Lower bounds from smaller clusters, for charges (+3, −3, +1, −1) of masses (3, 1.5, 1, 1) in a plane

Four point charges move in a continuous plane, with H = Σ pᵢ²/2mᵢ + Σᵢ<ⱼ qᵢqⱼ/rᵢⱼ and ħ = 1. Particles 1 to 4 have charges +3, −3, +1, −1 and masses 3, 1.5, 1, 1. E is the bottom of the spectrum, at zero total momentum. Labels such as 12 name groups of particles. Bound E by splitting H.

Bounds are rounded outwards (lower ones down, upper ones up). Gaps, and percentages of them, come from the printed numbers.

If H is split into pieces, E is at least the sum of their ground energies. An attraction −g/r with kinetic energy νk²/2, where the momentum k is conjugate to the separation, has the ground energy −2g²/ν. An isolated pair has ν = 1/mᵢ + 1/mⱼ:
attracting pairs | g | ν | energy alone
12 | 9 | 1 | −162
14 | 3 | 4/3 | −13.5
23 | 3 | 5/3 | −10.8
34 | 1 | 2 | −1

Drop the repulsions (13, 24) and divide each particle's kinetic energy equally among its attractions. Rounded down, the pairs get ν₁₂ = 0.5; ν₁₄ = 2/3; ν₂₃ = 5/6; ν₃₄ = 1, so E ≥ −2[81/0.5 + 9/(2/3) + 9/(5/6) + 1/1] = −374.60. Better, particle 1 gives all to 12; 2 gives all to 12; 3 gives 0.86 to 23 and 0.14 to 34; 4 gives 0.86 to 14 and 0.14 to 34. Then ν₁₂ = 1; ν₁₄ = ν₂₃ = 0.86; ν₃₄ = 0.28, and E ≥ −2[81/1 + 2 × 9/0.86 + 1/0.28] ≥ −211.01.

At zero total momentum p₁ can be eliminated, and any combination Σcₙpₙ with cⱼ − cᵢ = 1 (and c₁ = 0) is conjugate to the separation of i and j. A semidefinite program picks
k₁₂ = p₂ + 0.385p₃ + 0.312p₄, ν₁₂ = 0.995
k₁₄ = 0.028p₂ + 0.171p₃ + p₄, ν₁₄ = 1.102
k₂₃ = −0.052p₂ + 0.948p₃ + 0.134p₄, ν₂₃ = 1.141
k₃₄ = −0.004p₂ − 0.515p₃ + 0.485p₄, ν₃₄ = 0.48
To three decimals, Σνk² is 0.999p₂² + 1.332p₃² + 1.332p₄² + 0.666p₂·p₃ + 0.665p₂·p₄ + 0.666p₃·p₄, and twice the kinetic energy is p₂² + 1.333p₃² + 1.333p₄² + 0.667p₂·p₃ + 0.667p₂·p₄ + 0.667p₃·p₄. Unrounded, the latter minus the former is positive semidefinite. So E ≥ −2[81/0.995 + 9/1.102 + 9/1.141 + 1/0.48] ≥ −199.10.

A triple can also keep part of a repulsion. Each takes a positive part of the kinetic form, which fixes its three ν (rounded here, with their shares of the isolated values; the rest of each is spent in triples that lack that pair). Its energy is at least inf (hφ)/φ for its Hamiltonian h and any φ > 0 (Barta). Here log φ is a polynomial of 255 terms in compactified distances, and Bernstein expansions verify the infimum. With optimized shares:
124: potential −4.41/r₁₂ − 2.97/r₁₄ + 2.94/r₂₄, with ν₁₂ = 0.4900 (49%), ν₁₄ = 0.6108 (46%), ν₂₄ = 0.5319 (32%). Its pair 12 alone would have −79.38, and the triple is above −79.884.
123: potential −4.59/r₁₂ − 2.94/r₂₃ + 2.97/r₁₃, with ν₁₂ = 0.5100 (51%), ν₂₃ = 0.6570 (39%), ν₁₃ = 0.2435 (18%). Its pair 12 alone would have −82.62, and the triple is above −83.129.
234: potential −0.06/r₂₃ − 0.57/r₃₄ + 0.06/r₂₄, with ν₂₃ = 0.3423 (21%), ν₃₄ = 1.1388 (57%), ν₂₄ = 0.2462 (15%). Its pair 34 alone would have −0.571, and the triple is above −0.579.
134: potential −0.03/r₁₄ − 0.43/r₃₄ + 0.03/r₁₃, with ν₁₄ = 0.2544 (19%), ν₃₄ = 0.8595 (43%), ν₁₃ = 0.1798 (13%). Its pair 34 alone would have −0.430, and the triple is above −0.435.
So E ≥ −79.884 − 83.129 − 0.579 − 0.435 ≥ −164.03.

From above, the separately calculated fragments 12 + 34 give E ≤ −163.00, which 200 correlated Gaussians don't improve. Relative to that energy:
pieces | E ≥ | gap | seconds
pairs, equal shares | −374.60 | 130% | –
pairs, tuned shares | −211.01 | 29% | –
pairs, mixed momenta | −199.10 | 22% | 0.03
triples | −164.03 | 0.63% | 130
Thus −164.03 ≤ E ≤ −163.00, from the row for triples. Triples close 97% of the gap that pairs leave.

The rest is uncertified. The triples' own trial energies add up to −163.02, so up to about 98% of their gap comes from bounding them, and the rest from the splitting. With the repulsions dropped, the best triples would give about −197. The last column is the loss, relative to |E|, of the best splitting without that triple and its copies.
triple | loss without it
124 | 8.7%
123 | 8.5%
234 | under 0.5%
134 | under 0.5%